The saturation field of the spin-½ Heisenberg diamond chain with bonds between its nodes

Each cell n ∈ ℤ has spins aₙ, bₙ and cₙ of length ½ (ħ = 1), and

H = H₀ − h Sᶻ_total, with H₀ = Σₙ [−aₙ·bₙ − aₙ·cₙ − bₙ·aₙ₊₁ − cₙ·aₙ₊₁ + 2 bₙ·cₙ + 0.75 aₙ·aₙ₊₁].

Bracket h_sat, the least h at which the polarized state is a ground state.

Bounds and percentage ranges are rounded outwards (lower ends down, upper ends up). Excesses come from the printed numbers.

The polarized state has ⟨H₀⟩ = −4 × 1/4 + 2 × 1/4 + 0.75 × 1/4 = −0.3125 per cell. A magnon (one spin lowered by a step) of momentum k costs an eigenvalue of h + T, where the Hermitian matrix T has

T_aa = 1.25 + 0.75 cos k, T_bb = 0, T_cc = 0, T_ab = −0.5 (1 + e^(−ik)), T_ac = −0.5 (1 + e^(−ik)), T_bc = 1.

With u = cos k, det(h + T) = (h − 1)(h² + 0.75uh + 2.25h − 0.25u + 0.25). The largest root in h is the same at every k (a flat band). Below it a magnon lowers the energy, so h_sat ≥ h₁ = 1.

For each spin let ν = ½ − Sᶻ and β = S⁺. Then, summing the quadratic form over sites, H = const + β†(h + T)β + V, with

V = Σₙ [−ν(aₙ)ν(bₙ) − ν(aₙ)ν(cₙ) − ν(bₙ)ν(aₙ₊₁) − ν(cₙ)ν(aₙ₊₁) + 2 ν(bₙ)ν(cₙ) + 0.75 ν(aₙ)ν(aₙ₊₁)].

Magnons attract through ν(aₙ)ν(bₙ), ν(aₙ)ν(cₙ), ν(bₙ)ν(aₙ₊₁) and ν(cₙ)ν(aₙ₊₁), so h₁ might not suffice.

N magnons that change H₀ by E prove h_sat ≥ −E/N. On Bloch sums of the magnon pairs b₁b₃, b₁c₃, c₁b₃ and c₁c₃ with momentum 0, H₀ changes by [[0, 1, 1, 0], [1, 0, 0, 1], [1, 0, 0, 1], [0, 1, 1, 0]], with lowest level at most −1.9999, so h_sat ≥ 0.9999, not yet above h₁. Each row below limits the span from the first magnon to the last, in sites ordered a₁, b₁, c₁, a₂, …, which cramps the larger N.

N | greatest span | states | momentum | mean span | h_sat ≥ | above h₁?
2 | 48 | 144 | 0 | 22.1 | 0.9999 | no
3 | 24 | 828 | 0 | 3.4 | 1.0086 | yes
4 | 16 | 1680 | 0 | 6.2 | 1.0593 | yes
5 | 12 | 1485 | 0 | 9.1 | 1.0668 | yes
6 | 12 | 2376 | 0 | 9.8 | 1.0125 | yes

The five magnons favour b₁b₂a₃b₃b₄ (2.7%), b₁b₂a₃b₃c₄ (2.7%) and b₁b₂a₃c₃b₄ (2.7%), with the rest spread over other configurations. A matrix-product state of bond dimension 16 has ⟨H₀⟩ ≤ −1.70244 and ⟨Sᶻ⟩ ≥ 0.21543 per cell, which gives h_sat ≥ (−0.3125 + 1.70244)/(1.5 − 0.21543) ≥ 1.0820.

From above, H is the sum of the translates of

K = −a₁·b₁ − a₁·c₁ − b₁·a₂ − c₁·a₂ + 2 b₁·c₁ + (3/4) a₁·a₂ − h[(1/2) (aᶻ₁ + aᶻ₂) + bᶻ₁ + cᶻ₁],

whose polarized state lies below all its states with 1, 2, 3 and 4 magnons beyond h ≈ 1.000, 1.167, 0.500 and 0.000, so h_sat ≤ 1.167. Longer runs of sites, and added terms that cancel between translates, give these upper bounds:

best cluster tried of each length | equal shares | best terms added | excess over 1.0820 | time
a₁…a₂ | 1.167 | 1.167 | 7.9% | 0.06 s
a₁…b₂ | 1.726 | 1.167 | 7.9% | 0.09 s
a₁…c₂ | 1.50001 | 1.167 | 7.9% | 0.1 s
a₁…a₃ | 1.172 | 1.12501 | 4.0% | 0.2 s
a₁…b₃ | 1.428 | 1.12501 | 4.0% | 0.3 s
a₁…c₃ | 1.50001 | 1.12501 | 4.0% | 0.7 s
a₁…a₄ | 1.142 | 1.101 | 1.8% | 4 s

So 1.0820 ≤ h_sat ≤ 1.101, which exceeds h₁ by 8.2 to 10.1%. The lower bound comes from the matrix-product state, and the upper from the row a₁…a₄, by separate certificates that are not printed.

With coupling g on aₙ·aₙ₊₁, and 2, 3 and 4 magnons kept within spans of only 32, 16 and 10 sites, which can understate or hide their binding:

g | h₁ | reached at | from 2 to 4 magnons | best upper bound on a₁…c₃
0.375 | 1 | every k | not needed | 1.0001
1.125 | 1 | every k | 1.2222 (N = 4) | 1.3126
1.5 | 1 | every k | 1.4231 (N = 3) | 1.5001
2.25 | 2.5 | k = π | not needed | 2.5001
3 | 4 | k = π | not needed | 4.0001